Two bosons on a ring with two barriers

Two bosons (ħ = m = 1) move in the continuum on a ring of circumference 10, with −5 ≤ x ≤ 5, in the potential v(x) = 2χ[−2.75, −2.25] + χ[2, 3], where χ is 1 on its interval and 0 elsewhere. They have the Rydberg-dressed repulsion w(r) = 1/[1 + r⁶] along the chord r = (10/π)|sin(πΔx/10)|. E is the lowest level without flux. What does a flux Φ of half a quantum do?

Bounds, including those on one-particle levels, are rounded outwards (lower ones down, upper ones up). Tabulated gaps come from the printed numbers.

The lowest one-particle levels are:
Φ | orbital | free wavenumber | energy to first order in v | certified at least
0 | 1 | 0 | 0 + 0.2000 | 0.1185
0 | 2, 3 | ±(1/5)π | 0.1974 + 0.2000 ± 0.1919 | 0.2044, 0.4900
0 | 4, 5 | ±(2/5)π | 0.7896 + 0.2000 ± 0.1692 | 0.8168, 1.1502
½ | 1, 2 | ±(1/10)π | 0.0493 + 0.2000 ± 0.0012 | 0.1509, 0.1553
Dropping w gives E ≥ 2 × 0.1185 = 0.2370.

A preliminary trial state gives E ≤ 0.31. Bazley's inequality w ≥ P[P(w + c)⁻¹P]⁻¹P − c holds for any projection P and shift c > 0. If P keeps the orbital products with energy under the cutoff 0.31 + c, all others stay at or above 0.31, and a finite matrix gives the bound. For the orbitals (1,1) alone, ⟨w⟩ ≈ 0.242 would become 1/2.548 − 0.3 ≈ 0.092 at c = 0.3. The cutoff 0.61 keeps (1,1), (1,2), (1,3) and (2,2), where 1/(w + 0.3) ≈ [[2.548, 0, −0.019, −0.770], [0, 1.735, 0, 0], [−0.019, 0, 2.250, 0.007], [−0.770, 0, 0.007, 2.433]]. From unrounded entries and orbital energies, H becomes [[0.371, 0, 0.003, 0.137], [0, 0.599, 0, 0], [0.003, 0, 0.753, −0.0002], [0.137, 0, −0.0002, 0.563]], which gives 0.299. The best trial state's main configurations in the first eight orbitals have these uncertified weights.
orbitals | energy | in that matrix's lowest state | in the best trial state
(1,1) | 2 × 0.1185 = 0.2370 | 0.7868 | 0.7258
(2,2) | 2 × 0.2044 = 0.4088 | 0.2131 | 0.2680
(3,3) | 2 × 0.4900 = 0.9800 | left out | 0.0052
(4,4) | 2 × 0.8168 = 1.6336 | left out | 0.0006
(5,5) | 2 × 1.1502 = 2.3004 | left out | 0.0003
all others | – | 0.0001 | 0.0001

Rayleigh–Ritz gives upper bounds, and gaps are relative to w's effect, 0.0708.
c | cutoff | states | lower | upper | gap | time
0.3 | 0.61 | 4 | 0.299 | 0.315 | 23% | 30 ms
1 | 1.31 | 10 | 0.3065 | 0.3095 | 4.2% | 30 ms
3 | 3.31 | 25 | 0.30765 | 0.30794 | 0.41% | 30 ms
10 | 10.31 | 83 | 0.307744 | 0.307797 | 0.075% | 40 ms
30 | 30.31 | 249 | 0.307754 | 0.307780 | 0.037% | 0.10 s
At the fixed cutoff 10.31, c = 0.5 gives 0.307508, c = 5 gives 0.307721, c = 10 gives 0.307744 and c = 11 gives only the omitted states' 10.31 − 11 = −0.69. Altogether 0.307754 ≤ E ≤ 0.307780. Even without w, the enclosures of the orbital energies would leave a gap of 3.2×10⁻⁵.

The same method encloses the other state.
state | bound without w | main orbitals and weight | lower | upper | minus E
lowest level at Φ = ½ | 0.3018 | (1,1), 50% | 0.326208 | 0.326229 | [0.018428, 0.018475]
The flux raises the ground state by between 0.018428 and 0.018475.

Other repulsions give:
w | ground state at Φ = 0 | at Φ = ½ | shift
0.1/[1 + r⁶] | [0.25740, 0.25744] | [0.30946, 0.30950] | [0.05202, 0.05210]
0.25/[1 + r⁶] | [0.27654, 0.27658] | [0.31391, 0.31395] | [0.03733, 0.03741]
0.5/[1 + r⁶] | [0.29316, 0.29320] | [0.31919, 0.31922] | [0.02599, 0.02606]
1.5/[1 + r⁶] | [0.31521, 0.31524] | [0.33106, 0.33109] | [0.01582, 0.01588]